A strict-correlation bound on the ground state of three electrons hopping on 10 sites of a kagome lattice

A finite lattice model has three spin-½ electrons, at most two per site. Along two unit vectors at 60°, the sites are A (1,0), B (2,0), C (3,0), D (4,0), E (1,1), F (3,1), G (0,2), H (1,2), J (2,2), K (1,3):

  A B C D
   E   F
  G H J
     K

The softened Coulomb pair energy 180/(r + 2) is rounded to w = 60, 48, 45, 39, 36, 33 at squared distances r² = 1, 3, 4, 7, 9, 12. A pair on one site has w = 90. An attraction −w to each of A and E (−90 on the site itself) gives the rounded site energies v = A −150, B −120, C −93, D −75, E −150, F −84, G −108, H −105, J −87, K −81. With n_i counting the particles on site i, the Hamiltonian is Ĥ = T + Σ v_i n_i + W, where W is the total repulsion and T hops with amplitude −t = −3 along the bonds AB, AE, BC, BE, CD, CF, DF, EG, EH, FJ, GH, HJ, HK, JK. E₀ is its lowest eigenvalue.

Bounds are rounded outwards (lower ones down, upper ones up). Gaps come from the printed numbers.

The pair energies are
   A  B  C  D  E  F  G  H  J  K
A 90 60 45 36 60 39 48 45 39 36
B    90 60 45 60 48 45 48 45 39
C       90 60 48 60 39 45 48 39
D          90 39 60 33 39 45 36
E             90 45 60 60 48 45
F                90 39 48 60 45
G                   90 60 45 48
H                      90 60 60
J                         90 60
K                            90

Upper bounds. Without hopping, a best configuration (list of occupied sites) is AAE, with repulsion 90 + 60 + 60 = 210 and site energy −450, so E₀ ≤ −240. A trial vector from diagonalizing 450 states of least |S_z| gives E₀ ≤ −252.04, with ⟨n⟩ = A 1.09, B 0.15, C 0.03, D 0.01, E 1.16, F 0.02, G 0.16, H 0.26, J 0.07, K 0.05. Gaps are relative to the 12.04 that hopping gains.

Lower bounds. For any potential u, Ĥ = (T + Σ (v_i + u_i) n_i) + (W − Σ u_i n_i). The first part describes free fermions, and is at least the sum of its lowest filled levels, which are rounded down here. The second is classical, and is at least its minimum over the 210 configurations.
1. Take u = 0. The filled levels sum to −2·153.75 − 147.24 = −454.74. The classical minimum is 108, at ADK. So E₀ ≥ −346.74 (gap 787%).
2. Take u = −v, which leaves bare hopping. The filled levels sum to −2·8.91 − 6.26 = −24.08. The classical minimum is 210 − 450 = −240, at AAE (tied with 9 others). So E₀ ≥ −264.08 (gap 100%).
3. Take the mean field of the trial occupations, Σ_{j≠i} w_ij ⟨n_j⟩ + 45⟨n_i⟩, rounded and shifted: u = (39, 55, 25, 0, 45, 15, 44, 42, 22, 14). The filled levels sum to −2·112.64 − 104.23 = −329.51. The classical minimum is 153 − 141 = 12, at BGH. So E₀ ≥ −317.51 (gap 544%).
4. Maximize over u, which is Kohn–Sham theory with the strictly correlated functional, and round: u = (67, 45, 18, 0, 67, 9, 33, 30, 12, 6). The filled levels sum to −2·88.49 − 82.71 = −259.69. The classical minimum is 180 − 179 = 1, at ABE (tied with ACE, ADE, AEF, AEG, AEH, AEJ and AEK). So E₀ ≥ −258.69 (gap 55%).

Before u is rounded, mixtures of the free ground states and of the classical minima share one density, A 1.00, B 0.19, C 0.02, D 0.02, E 1.00, F 0.06, G 0.15, H 0.31, J 0.16, K 0.11 (uncertified; rounding makes them total 3.02). The determinant of the filled levels is itself a trial state, with energy at most −242.1. The gap of 6.65 has two sources: the trial vector lies 2.97 above step 4's sum of levels and 3.68 above its classical minimum. Eight of the vector's likeliest configurations are
configuration | repulsion W | Σu | W − Σu above its minimum | probability
AEH | 60 + 45 + 60 = 165 | 164 | 0 | 0.225
AEE | 60 + 60 + 90 = 210 | 201 | 8 | 0.220
AEG | 60 + 48 + 60 = 168 | 167 | 0 | 0.134
ABE | 60 + 60 + 60 = 180 | 179 | 0 | 0.108
AAE | 90 + 60 + 60 = 210 | 201 | 8 | 0.070
AEJ | 60 + 39 + 48 = 147 | 146 | 0 | 0.066
AEK | 60 + 36 + 45 = 141 | 140 | 0 | 0.050
ACE | 45 + 60 + 48 = 153 | 152 | 0 | 0.024

Changing the hopping, with u optimized anew and each gap relative to that hopping's gain:
t | E₀ ≥, with u = 0 | E₀ ≥, best u | E₀ ≤ | gap
1 | −343.2 | −246.23 | −243.62 | 72%
3 | −346.8 | −258.69 | −252.04 | 55%
10 | −368.8 | −303.72 | −291.42 | 24%
30 | −489.3 | −446.44 | −433.29 | 6.8%
100 | −1024.0 | −993.79 | −979.75 | 1.9%